First stop band for sound in a laminate of six layers

Longitudinal waves cross an infinite laminate of period 1, obeying −(p u′)′ = λ w u with λ = (2πν)². Its layers have thicknesses d = 0.05, 0.2, 0.25, 0.15, 0.1 and 0.25, moduli p = 1, 50, 1, 5, 2 and 20, and densities w = 2, 8, 2, 5, 1.5 and 3. Bound the frequencies ν₁ and ν₂ at the edges of the first gap.

Bounds are rounded outwards (lower ones down, upper ones up). Percentages come from the printed numbers, and those after “at least” are rounded down.

The edges are the two lowest antiperiodic eigenvalues λⱼ = 1/xⱼ, and by Hadamard's theorem the period's transfer matrix has (2 + tr T)/4 = Π(1 − λxⱼ). A layer with r = d/p, m = wd and φ² = λrm multiplies (u, pu′) by [[cos φ, r sin φ/φ], [−λm sin φ/φ, cos φ]]. The running product T is a power series with exact rational coefficients, shown here cut short and rounded:

through layer | r | m | T₁₁ | T₁₂ | T₂₁ | T₂₂
1 | 0.05 | 0.1 | 1 − 0.0025λ + 1.0417×10⁻⁶λ² | 0.05 − 4.1667×10⁻⁵λ | −0.1λ + 8.3333×10⁻⁵λ² | 1 − 0.0025λ + 1.0417×10⁻⁶λ²
2 | 0.004 | 1.6 | 1 − 0.0061λ + 1.1508×10⁻⁵λ² | 0.054 − 0.00021593λ | −1.7λ + 0.00611λ² | 1 − 0.0857λ + 0.00016275λ²
3 | 0.25 | 0.5 | 1 − 0.4936λ + 0.011425λ² | 0.304 − 0.030224λ | −2.2λ + 0.12583λ² | 1 − 0.1752λ + 0.0068405λ²
4 | 0.03 | 0.75 | 1 − 0.57085λ + 0.021022λ² | 0.334 − 0.039013λ | −2.95λ + 0.52359λ² | 1 − 0.41445λ + 0.032356λ²
5 | 0.05 | 0.15 | 1 − 0.7221λ + 0.049529λ² | 0.384 − 0.061050λ | −3.1λ + 0.62047λ² | 1 − 0.4683λ + 0.039827λ²
6 | 0.0125 | 0.75 | 1 − 0.76554λ + 0.060734λ² | 0.3965 − 0.068724λ | −3.85λ + 1.1777λ² | 1 − 0.76099λ + 0.088263λ²

The full, unrounded product has
(2 + tr T)/4 ≈ 1 − 0.38163125 λ + 0.03724925 λ² − 0.001241566 λ³ + 1.979759×10⁻⁵ λ⁴ − 1.797329×10⁻⁷ λ⁵ + …

The xⱼ are the Green's operator's eigenvalues, all positive, and Newton's identities give its traces sₙ = Σ xⱼⁿ:
s₁ = Σr Σm/4 = 0.3965×3.85/4 = 0.38163125
s₂ ≈ 0.38163125 s₁ − 0.03724925 × 2 ≈ 0.07114391
s₃ ≈ 0.38163125 s₂ − 0.03724925 s₁ + 0.001241566 × 3 ≈ 0.01665996
s₄ ≈ 0.38163125 s₃ − 0.03724925 s₂ + 0.001241566 s₁ − 1.979759×10⁻⁵ × 4 ≈ 0.004102534
s₅ ≈ 0.38163125 s₄ − 0.03724925 s₃ + 0.001241566 s₂ − 1.979759×10⁻⁵ s₁ + 1.797329×10⁻⁷ × 5 ≈ 0.001026757

Since x₁ ≤ s₁, ν₁ ≥ 0.257 (Lyapunov, Krein). The ratio sₙ/sₙ₋₁ bounds x₁ from below, being a weighted mean of the xⱼ. Likewise the roots of (s₃ − xs₂)(s₅ − xs₄) = (s₄ − xs₃)² are Ritz values, and bound x₁ and x₂ from below. From these s₂ to s₅, x² − 0.328265x + 0.0192054 ≈ 0, so x₁ ≥ 0.25207 and x₂ ≥ 0.0761. Each leaves less of s₅ for the other: x₁⁵ + x₂⁵ ≤ s₅, with x₂ ≤ x₁, gives x₁ ≤ 0.25240 and x₂ ≤ 0.0982. The exact traces confirm all four. Without rounding, in terms of ν = 1/(2π√x), and ending at other traces, against a true gap of about 0.23262 (uncertified, from the roots of 2 + tr T):

last trace | ν₁ | ν₂ | share of the gap proved
1 | ≥ 0.257 | ≥ 0.364 | none
2 | [0.308, 0.369] | ≥ 0.366 | none
3 | [0.314, 0.329] | ≥ 0.402 | 31.4%
4 | [0.3164, 0.3190] | [0.447, 0.756] | 55.0%
5 | [0.31679, 0.31700] | [0.508, 0.577] | 82.1%
6 | [0.316843, 0.316857] | [0.538, 0.555] | 95.1%
7 | [0.3168467, 0.3168477] | [0.5471, 0.5504] | 99.0%
8 | [0.3168469, 0.3168471] | [0.54901, 0.54965] | 99.8%
9 | [0.3168469, 0.3168471] | [0.54938, 0.54951] | 99.96%

Nine traces take 30 ms and forbid 0.3168471 < ν < 0.54938, a band 54% as wide as its central frequency. By their upper bounds, the two edges supply at least 66% and 21% of s₁, and 96% and 3.5% of s₃. The travel time is Σ√(rm) ≈ 0.0707 + 0.0800 + 0.354 + 0.150 + 0.0866 + 0.0968, so Bragg's condition gives ν ≈ 0.597, above the gap.